A donor in a parabolic dot

The confinement has ω_x = 4, ω_y = 4 and ω_z = 1. In effective atomic units and without spin, H = ½p² + 8x² + 8y² + ½z² − 1/r. Enclose E, the lowest level with L_z = m = 1 and even parity under z → −z, in the 3D continuum.

Bounds, including intermediate ones, are rounded outwards (lower ones down, upper ones up). Gaps and percentages come from the printed numbers.

Expanded, H = H₀ − 1/r with H₀ = ½p² + 8ρ² + ½z², where ρ² = x² + y². Its transverse frequency is 4. Its spectrum in the sector starts at E₀ = 2·4 + 0.5·1 = 8.5.

Dropping the harmonic terms leaves the Coulomb level n = 2, so E ≥ −1/8. The tangent 8ρ² ≥ 3.954 − 0.48875/ρ² turns |m| = 1 into 0.15 and n into 1.15, so dropping the well in z, E ≥ 3.575. Giving 0.08p² to the attraction puts its level n = 2 at −0.125/0.16. Then H₀ − 0.08p² starts at 8.5·√0.84 ≥ 7.790. Together, E ≥ 7.008. From above, the trial function r e^(−λr) with nℓ = 2p has ⟨H⟩ = 0.5λ² − 0.5λ + 48.75/λ², and λ = 3.3 gives E ≤ 8.272.

To prove E ≥ ε, show that H − ε has no negative eigenvalue. For a share t of the kinetic energy, write H − ε = [t(p² + λ²)/2 − 1/r] + W. The bracket is diagonal in the Sturmians, which are Coulomb functions with the common exponent λ and ⟨1/r⟩ = 1. Its entries are tλn − 1, with n = radial nodes + ℓ + 1, so only the first few are negative. If W ≥ 0, then W ≥ WP(PWP)⁻¹PW for any projector P (Aronszajn), and with P on a few Sturmians that leaves a finite matrix. For one function φ, with w = ⟨s, Wφ⟩ on each Sturmian s, the determinant changes sign, so that one negative eigenvalue is lifted, if ⟨φ, Wφ⟩ + Σw²/(tλn − 1) < 0. Sturmians left out of a table have w = 0.

Take t = 0.112, λ = 4 and ε = 7.113. Then H₀ − 0.056p² starts at 8.5·√0.888 ≥ 8.0098. That is at least ε + tλ²/2 = 8.009, so W ≥ 0. For the single Sturmian φ with nℓ = 2p,
  Wφ = [7.104/r − 15.113 + 8ρ² + ½z²]φ.
The table has each operator's element between s and φ at λ = 1. By scaling, w is their sum with the weights −15.113/4 = −3.77825, 8/4³ = 0.125 and 0.5/4³ = 0.0078125, plus 7.104 for s = φ.
s (nℓ) | overlap | ρ² | z² | w | tλn − 1 | w²/(tλn − 1)
2p | 2 | 12 | 3 | 1.0709 | −0.104 | −11.027
3p | −1 | −18 | −9/2 | 1.4931 | 0.344 | 6.4807
4p | 0 | 18√10/5 | 9√10/10 | 1.4453 | 0.792 | 2.6375
4f | 0 | −8√15/5 | 8√15/5 | −0.72618 | 0.792 | 0.66583
5p | 0 | −6√5/5 | −3√5/10 | −0.34065 | 1.24 | 0.093583
5f | 0 | 2√30/5 | −2√30/5 | 0.25674 | 1.24 | 0.053158
The last column and ⟨φ, Wφ⟩ = 1.0709 add up to −0.025 < 0. That lifts the bracket's only negative entry, so E ≥ 7.113.

Now P takes all Sturmians with n ≤ N. The upper bound is Rayleigh–Ritz's in the same shells, with its own λ, and both are checked in interval arithmetic.
N | functions | λ | t | lower | upper | gap/binding | seconds, given λ
2 | 1 | 4 | 0.112 | 7.11 | 8.4 | 0.98 | 0.008
3 | 2 | 5 | 0.081 | 7.135 | 7.72 | 0.44 | 0.008
4 | 4 | 4 | 0.1082 | 7.157 | 7.37 | 0.16 | 0.01
6 | 9 | 6 | 0.0593 | 7.1756 | 7.212 | 0.028 | 0.01
8 | 16 | 6 | 0.05905 | 7.1822 | 7.1879 | 0.0043 | 0.01
11 | 30 | 6 | 0.05899 | 7.183654 | 7.18403 | 2.9e-4 | 0.02
15 | 56 | 8 | 0.03627 | 7.183703 | 7.1837255 | 1.7e-5 | 0.03
21 | 110 | 8 | 0.03627 | 7.18371853 | 7.18371878 | 1.9e-7 | 0.07
The binding energy obeys 1.31628122 ≤ E₀ − E ≤ 1.31628147, and relative gaps use its lower end. The earlier lower bounds fall short of the best upper one by 555% (free atom), 274% (tangent), 13% (shared kinetic energy) and 5.4% (one-function projection). For a host like ZnO (mass 0.27, permittivity 8) the energy unit is 115 meV, so this level lies about 151 meV below E₀.

Keeping only the lowest angular momenta, at N = 15 and the same λ, with t searched afresh:
max ℓ | its weight in ψ at N = 21 (uncertified) | lower | upper
1 | 0.9023 | 7.139 | 7.55
3 | 0.0871 | 7.1788 | 7.248
5 | 0.0094 | 7.1830 | 7.195
7 | 0.0010 | 7.18356 | 7.1855
9 | 1.1e-4 | 7.183682 | 7.18398

The best Ritz function's moments (uncertified), with the first trial's in brackets, are ⟨1/r⟩ ≈ 1.38 (1.65), ⟨ρ²⟩ ≈ 0.471 (0.551) and ⟨z²⟩ ≈ 0.340 (0.138).

Other levels, bounded the same way:
sector | level | lower | upper | level − E ≥ | ≤
m = 0, even in z | 1 | 2.5204 | 2.5206 | −4.6634 | −4.6631
m = 0, odd in z | 1 | 4.5077 | 4.5078 | −2.6761 | −2.6759
m = 1, odd in z | 1 | 8.6424 | 8.6425 | 1.4586 | 1.4588

Varying a factor on the confining frequencies:
factor | E₀ | binding at least | at most
0.3 | 2.55 | 0.7495 | 0.7496
0.7 | 5.95 | 1.1117 | 1.1118
1 | 8.5 | 1.3162 | 1.3163
1.4 | 11.9 | 1.5455 | 1.5456